Si–H stretches of the fluorosilyl radical with 4 quanta

In the fluorosilyl radical (SMILES F[SiH2]), take 2 Si–H bonds that share their Si atom, and no other motion. With Δrᵢ a bond's extension and Morse parameters a = 1.52 Å⁻¹, let xᵢ = aᵢΔrᵢ ∈ ℝ, pᵢ = −i∂/∂xᵢ and yᵢ = 1 − exp(−xᵢ). Masses, angles and B3LYP/def2-TZVPP force constants, rounded, give in cm⁻¹

H = 40(p₁² + p₂²) − 1.01p₁p₂ + 29800(y₁² + y₂²) − 380y₁y₂.

With eigenvalues E₀ ≤ E₁ ≤ … counted by multiplicity, enclose the cluster E₁₀ to E₁₄, in which the bonds share 4 quanta. All claims are about this model, not about experiment.

Bounds, including derived ones and the highest Ritz value, are rounded outwards (lower ones down, upper ones up), and the fraction paid for each cross term is rounded up. Percentages come from the printed numbers.

Uncoupled, the Morse levels are 2183.575(v + ½) − 40(v + ½)². In products of those states the cluster's diagonal energies are 10096.7 for |40⟩, |04⟩; 10335.2 for |31⟩, |13⟩; 10414.7 for |22⟩. Moving one quantum gives elements such as ⟨40|H|31⟩ = −35.7 and ⟨31|H|22⟩ = −43.9; for harmonic bonds 1 and 2 with a single quantum it would be −0.505·27.29 − 190/27.29 = −20.7, where 27.29 is √(29800/40). The eigenvalues of this block are the usual local-mode estimate, and are not bounds.

To count levels, pay for each cross term out of its two squares (2|ab| ≤ a² + b²). That leaves 0.987 of the pᵢ² terms and 0.993 of the yᵢ² terms, so H is at least a sum of Morse oscillators with levels 2161.729(v + ½) − 39.48(v + ½)². It gives E₁₀ ≥ 9999.3, which is 91.6 too low. But it has just 15 states with at most 4 quanta, and the lowest of the others, |05⟩, proves E₁₅ ≥ 11766.2.

That is 1317 above the highest Ritz value in those 15 products, 10448.97, so Temple's inequality, with that Ritz vector's variance, gives E₁₄ ≥ 10448.47. For the other levels it would divide by spacings inside the cluster. Lehmann's method needs only the outer gap: if (H − λ)(H − 11766.2) is negative on a j-dimensional space, then E_(15−j) > λ. The table gives the distance between Lehmann's and Ritz's bounds before rounding (but with their floating-point margins), for three levels and for the widest in the cluster, which is also given relative to the cluster's spread of 358.

quanta in the basis | functions | E₀ | E₁₀ | E₁₄ | widest | widest/spread | time
≤ 4 | 15 | 2.1×10⁻⁶ | 0.19 | 0.49 | 0.67 | 0.19% | 20 ms
≤ 6 | 28 | 1.6×10⁻⁷ | 0.020 | 0.014 | 0.052 | 0.015% | 30 ms
≤ 8 | 45 | 1.8×10⁻⁷ | 0.00050 | 0.00024 | 0.0011 | 0.00031% | 30 ms
≤ 10 | 66 | 2.2×10⁻⁷ | 1.8×10⁻⁵ | 7.4×10⁻⁶ | 2.9×10⁻⁵ | 8.1×10⁻⁶% | 40 ms

The best enclosures are 2163.43631 ≤ E₀ ≤ 2163.43632 and the following. The last column is the Ritz state's weight on products with all quanta in one bond, uncertified.

level | enclosure | block's eigenvalue | which is | weight
E₁₀ | [10090.9413, 10090.9414] | 10090.9885 | too high | 0.97
E₁₁ | [10091.4859, 10091.4860] | 10091.5522 | too high | 0.98
E₁₂ | [10304.5580, 10304.5581] | 10304.711 | too high | 0.02
E₁₃ | [10342.2128, 10342.2130] | 10342.439 | too high | 0.02
E₁₄ | [10448.6871, 10448.6872] | 10448.847 | too high | 0.002

The same calculation encloses the lower clusters. The lowest 2 levels of a cluster span [39.211, 39.212] with 1 quantum, [16.592, 16.593] with 2, [3.7658, 3.7659] with 3 and [0.54450, 0.54470] with 4. So for these Si–H bonds the span provably shrinks from 1 to 4 quanta.

Gaps and ratios use the printed bounds unless stated. Intermediate decimals and uncertified values are each rounded from full precision.